A four-state model of the dipole moment μ_z of borole, bounded by hand

Borole, C₄H₅B, is the planar ring BH–CH–CH–CH–CH, numbered 1 to 5 in that order. The ring atoms lie on a circle in the yz plane, with z pointing from its centre to B1 and numbers increasing from +z towards +y, and outside bonds are radial. Its bonds, and their symmetric copies, are B1–C2 = 1.59, C2–C3 = 1.35, C3–C4 = 1.51, B–H = 1.19 and C–H = 1.09 Å. Take the Coulomb Hamiltonian Ĥ of 4 π electrons (30 more are frozen) in 5 orbitals: π₁² π₂² of Hartree–Fock (RHF) in cc-pVDZ, and the 3 virtual π combinations closest to the STO-3G space. A is the dipole moment μ_z, Σqz over all charges q, about the centre of nuclear charge (in D).

Keep only the RHF determinant Φ and the normalized parts π₁ π₂ → π₃ π₄ of ĤΦ, π₁ → π₃ of AΦ and π₂² → π₄² of ĤΦ. In that order, rounding defines a finite model. With rows separated by semicolons, the energy above Φ's, in 0.01 Eh, is
H = [0, 11, 0, 8; 11, 89, −2, −6; 0, −2, 38, 0; 8, −6, 0, 86],
and A = −0.823 + 0.1B, with
B = [0, 0, 47, 0; 0, −17, 31, 0; 47, 31, −32, 0; 0, 0, 0, 30].
Enclose ⟨B⟩ in the lowest eigenvector ψ of H, whose eigenvalue is E₀. Bounds are rounded outwards.

The bounds on s² and 2sΔ, and the second proof's energy U, are rounded up before they are used. Widths and the percentage come from the printed numbers.

Without its first row and column, H has Gershgorin discs that start at 89 − 2 − 6 = 81, 38 − 2 = 36 and 86 − 6 = 80. By interlacing, its second eigenvalue is at least β = 36. The discs of B give −110 ≤ B ≤ 47. A trial vector with mean energy U and variance σ² is within an angle of ψ whose sine s obeys s² ≤ σ²/(σ² + (β − U)²). If B has mean b and variance Δ² in it, splitting ψ along and across it gives b − 2sΔ − s²(b + 110) ≤ ⟨B⟩ ≤ b + 2sΔ + s²(47 − b).

Φ itself has U = b = 0, σ² = 11² + 8² = 185 and Δ² = 47² = 2209. So s² ≤ 185/(185 + 36²) ≈ 0.125, 2sΔ ≤ 33.3, and ⟨B⟩ lies in [−48, 40].

First-order perturbation theory gives (1, −11/89, 0/38, −8/86), and 20 times that rounds to v = (20, −2, 0, −2). Then v·v = 408, Hv = (−38, 54, 4, 0) and Bv = (0, 34, 878, −60), so U = −868/408 ≈ −2.12745, σ² = 4376/408 − U² ≈ 6.1994, b = 52/408 ≈ 0.127 and Δ² = 775640/408 − b² ≈ 1901. So s² ≤ 6.1994/(6.1994 + 38.127²) ≈ 0.00425, 2sΔ ≤ 5.69, and ⟨B⟩ lies in [−7, 7].

Correcting each entry but the first by its residual over H_ii − U gives (20, −2 − 49.7/91.1, −4/40.1, −2 + 4.3/88.1), and 5 times that rounds to v = (100, −13, 0, −10). Then v·v = 10269, Hv = (−223, 3, 26, 18) and Bv = (0, 221, 4297, −300), so U = −22519/10269 ≈ −2.192911, σ² = 50738/10269 − U² ≈ 0.13203, b = 127/10269 ≈ 0.012 and Δ² = 18603050/10269 − b² ≈ 1812. So s² ≤ 0.13203/(0.13203 + 38.193²) ≈ 9.06×10⁻⁵, 2sΔ ≤ 0.811, and ⟨B⟩ lies in [−0.9, 0.9].

A second proof needs no gap. If H + λB − L is positive, its mean in ψ gives λ⟨B⟩ ≥ L − E₀ ≥ L − U, with U = −2.1929 from the last v. Each L is just under the lowest eigenvalue of H + λB, found numerically, at the best of 12 round λ of each sign. For λ = 0.01 and L = −2.205 that matrix is [2.205, 11, 0.47, 8; 11, 91.035, −1.69, −6; 0.47, −1.69, 39.885, 0; 8, −6, 0, 88.505]. Eliminating from the last row up, exactly but shown rounded, leaves [1.48188, 11.54234, 0.47; 11.54234, 90.62824, −1.69; 0.47, −1.69, 39.885], then [1.47634, 11.56226; 11.56226, 90.55663], and finally 1.47634 − 11.56226²/90.55663 ≈ 7×10⁻⁵. All pivots are positive, so ⟨B⟩ ≥ (−2.205 + 2.1929)/0.01 = −1.21.

For λ = −0.01 and L = −2.1947 that matrix is [2.1947, 11, −0.47, 8; 11, 91.3647, −2.31, −6; −0.47, −2.31, 40.5147, 0; 8, −6, 0, 87.8947]. Eliminating from the last row up, exactly but shown rounded, leaves [1.46656, 11.54611, −0.47; 11.54611, 90.95512, −2.31; −0.47, −2.31, 40.5147], then [1.4611, 11.51931; 11.51931, 90.82341], and finally 1.4611 − 11.51931²/90.82341 ≈ 9×10⁻⁵. All pivots are positive, so ⟨B⟩ ≤ (−2.1947 + 2.1929)/(−0.01) = 0.18.

The second proof's interval is 1.3 times narrower than the first proof's best. Together they put ⟨B⟩ in [−0.9, 0.18], and this model's ⟨A⟩ in [−0.913, −0.805] D. Diagonalization (uncertified) gives E₀ = −2.1952, a second eigenvalue of 37.9 against β = 36, and ⟨B⟩ = −0.513, of whose size the width is 211%. With all ¹A₁ states of these orbitals, ⟨A⟩ would be −0.65; the bounds cover neither the truncation nor the rounding.